The magnetization curve of a spin-½ Heisenberg strip with four sites and two triangles per cell

Each cell n ∈ ℤ has spins aₙ, bₙ, cₙ and dₙ of length ½ (ħ = 1), and

H = H₀ − h Sᶻ_total, with H₀ = Σₙ [aₙ·bₙ + aₙ·cₙ + aₙ·aₙ₊₁ + bₙ·cₙ − 0.5 (bₙ·dₙ + cₙ·dₙ)].

Bound M, the ground state's Sᶻ per cell, for h ≥ 0.

Bounds on energies, M and h are rounded outwards (lower ones down, upper ones up). Widths come from the printed bounds.

Let e(h) be the ground-state energy per cell. At h = 0.75, the translates of

K = a₁·b₁ + a₁·c₁ + a₁·a₂ + b₁·c₁ − 0.5 b₁·d₁ − 0.5 c₁·d₁ − 0.8 aᶻ₁ + 0.05 aᶻ₂ − 0.75 bᶻ₁ − 0.75 cᶻ₁ − 0.75 dᶻ₁

add up to H. The lowest sectors of K begin at −1.281 for total Sᶻ = −½ (10 states), −2.031 for ½ (10), −2.062 for 3/2 (5) and −0.75 for 5/2 (1). The lowest is a root of 800λ⁴ + 2000λ³ + 158λ² − 1197λ − 67. So e(0.75) ≥ −2.062.

Below, L ≤ e comes in the same way from clusters of up to ten spins, with the best added operator that cancels between translates. These are separate certificates, which are not printed, and L(0.75) = −1.859 improves on the bound from K. A matrix-product state with ⟨H₀⟩ ≤ ε and magnetization m (both rounded safely) gives e ≤ U = ε − hm, rounded up. Reversing all spins shows that M ≥ 0 for h > 0. A ground state at h is a trial state at h′, so (h′ − h)M ≤ U(h) − L(h′), and the best h′ on each side gives the last column. A cluster certificate proves M = 2 for h > 3.174.

h | ε | m | U | L | proved M
0 | −1.193 | 0.0679 | −1.193 | −1.25001 | within ±0.76
0.25 | −1.0975 | 1 | −1.3475 | −1.381 | 0.38 to 1.03
0.5 | −1.0975 | 1 | −1.5975 | −1.6072 | 0.86 to 1.05
0.75 | −1.0975 | 1 | −1.8475 | −1.859 | 0.96 to 1.21
1 | −0.7428 | 1.3577 | −2.1005 | −2.15 | 0.98 to 1.55
1.25 | −0.6526 | 1.4385 | −2.4507 | −2.503 | 1.20 to 1.61
1.5 | −0.5782 | 1.4929 | −2.8175 | −2.873 | 1.33 to 1.67
1.75 | −0.5062 | 1.5372 | −3.1963 | −3.256 | 1.39 to 1.70
2 | −0.4252 | 1.5804 | −3.586 | −3.653 | 1.44 to 1.73
2.25 | −0.3287 | 1.6258 | −3.9867 | −4.065 | 1.48 to 1.77
2.5 | −0.208 | 1.6765 | −4.3992 | −4.479 | 1.52 to 1.81
2.75 | −0.0463 | 1.738 | −4.8258 | −4.894 | 1.56 to 1.85
3 | 0.2079 | 1.8261 | −5.2704 | −5.309 | 1.61 to 1.92
3.25 | 0.75 | 2 | −5.75 | −5.75 | 2

The trial states stay at m ≈ 1 (1/2 of saturation) from h = 0.25 to 0.75, but with U − L up to 0.0335 there, M is held only loosely. The trial state at h = 0.25 has, averaged over n, ⟨aᶻₙ⟩ = 0.050, ⟨bᶻₙ⟩ = 0.225, ⟨cᶻₙ⟩ = 0.225, ⟨dᶻₙ⟩ = 0.499, ⟨aₙ·bₙ⟩ = −0.193, ⟨aₙ·cₙ⟩ = −0.193, ⟨aₙ·aₙ₊₁⟩ = −0.344, ⟨bₙ·cₙ⟩ = −0.250, ⟨bₙ·dₙ⟩ = 0.117 and ⟨cₙ·dₙ⟩ = 0.117.

At h = 0.5, the rows 0.25 and 0.75 give (−1.381 + 1.5975)/0.25 ≤ M ≤ (−1.5975 + 1.859)/0.25. That interval depends on the cluster (a run of sites in the order a₁, b₁, c₁, d₁, a₂, …) as follows. The row a₁…a₂ beats the −2.062 of K on the same cluster, because K has only simple weights and no other added operator.

best of up to three clusters of each length, by the sum of both L | L(0.25) | L(0.75) | M(0.5) | width, as a part of saturation | time
a₁…a₂ | −1.62501 | −2.052 | 0 to 1.82 | 91% | 0.07 s
a₁…b₂ | −1.62501 | −2.043 | 0 to 1.79 | 90% | 0.1 s
a₁…c₂ | −1.62501 | −2.01 | 0 to 1.65 | 83% | 0.2 s
a₁…d₂ | −1.62501 | −2.009 | 0 to 1.65 | 83% | 0.2 s
a₁…a₃ | −1.382 | −1.859 | 0.86 to 1.05 | 9.5% | 1 s
first table (up to 10 spins) | −1.381 | −1.859 | 0.86 to 1.05 | 9.5% | 7 s

The rounded table can't prove an exactly flat plateau, but it limits how wide one can be. A state of magnetization M has ⟨H₀⟩ ≥ L + hM for every row of the first table. To be a ground state it must lie at or below every trial energy, which is possible only between the fields listed here for chosen values of M.

M | ⟨H₀⟩ ≥ | lowest h | highest h
0 | −1.25001 | 0 | (−1.0975 + 1.25001)/1 ≤ 0.16
1 | −1.1072 | (−1.1072 + 1.193)/(1 − 0.0679) ≥ 0.09 | (−0.7428 + 1.1072)/(1.3577 − 1) ≤ 1.02